Two proposed lower bounds for masses 3/2, 1 and ∞ and charges −1, −3/4 and 8

In the 3D continuum (ħ = 1), three particles with masses 3/2, 1 and ∞ and charges −1, −3/4 and 8 have
H = p₁²/3 + p₂²/2 + 3/(4r₁₂) − 8/r₁₃ − 6/r₂₃.
E is the bottom of the spectrum, with particle 3 fixed.
Test these claims.
(a) Particle 1 has at least −48, and screens particle 2's attraction from 6 to 21/4, so E ≥ −48 − 1·(21/4)²/2.
(b) In exp(−12r₁₃ − 6r₂₃), H has a mean of −62.3333 and a variance of 10.02. Free particles have energy 0, so by Temple's inequality E ≥ −62.3333 − 10.02/62.3333.

Final and intermediate bounds are rounded outwards (lower ones down, upper ones up) unless marked otherwise, with their coefficients rounded in the safe direction and a claim's variance up. The gap comes from the printed bounds.

1. A trial state. Any state's mean energy bounds E from above. Put r₁₂ = x + y, r₁₃ = x + z, r₂₃ = y + z, with volume r₁₂r₁₃r₂₃ dx dy dz. For the weight exp(−αx − βy − γz), let Π = αβγ. In units of 1/Π³, the overlap (the integral of 1) is 2(α + β + γ)(αβ + αγ + βγ) − 4Π, and the integral of 1/r₁₂ is 2α²β² + (α + β + γ)Π. By parts, ψ = e^(−F) has ⟨p²⟩ = ⟨∇²F⟩/2. Take ψ = exp(−13r₁₃/2 − 3r₂₃).
ψ² has (α, β, γ) = (13, 6, 19), Π = 1482 and overlap 2·38·439 − 4·1482 = 27436. 1/r₁₂ gives 2·78² + 56316 = 68484, 1/r₁₃ gives 2·247² + 56316 = 178334 and 1/r₂₃ gives 2·114² + 56316 = 82308.
Then p₁² gives (13/2)·178334 = 1159171 and p₂² gives 3·82308 = 246924. The kinetic energy is (1/3)·1159171 + (1/2)·246924 = 1529557/3 and the net attraction is −(3/4)·68484 + 8·178334 + 6·82308 = 1869157.
Multiplying the exponents by λ gives ⟨H⟩ ≤ 18.5834λ² − 68.1278λ. At λ ≈ 1.833, E ≤ −68.1278²/(4·18.5834) ≤ −62.440.

2. A bound that holds. Without 3/(4r₁₂) the ground state is exp(−12r₁₃ − 6r₂₃), at −48 − 18 = −66, and the next level is 27/2 higher. The bare ground state has ⟨r₁₂⟩ = 3/24 + 3/12 − (3·12² + 7·12·6 + 3·6²)/(2·18³) = 185/648, so by Cauchy–Schwarz 3/(4r₁₂) is at least (3/4)/(185/648) times its projector. That lifts this one state and leaves the next level where it is.
E ≥ −66 + min((3/4)/(185/648), 27/2) = −11724/185 ≥ −63.373.

3. The claims.
(a) comes to −61.782 (rounded down), and is false: the trial state lies at least 0.658 below it. By Newton's theorem 3/(4r₂₃) is the most that a spherical cloud can repel, so this is an upper bound.
(b) comes to about −62.494, which the bounds here don't decide. The argument fails. Temple needs the rest of the spectrum to lie above 0, but a continuum already starts at −48.

Result: −63.373 ≤ E ≤ −62.440. The gap is 1.5% of the trial state's total binding, 62.440.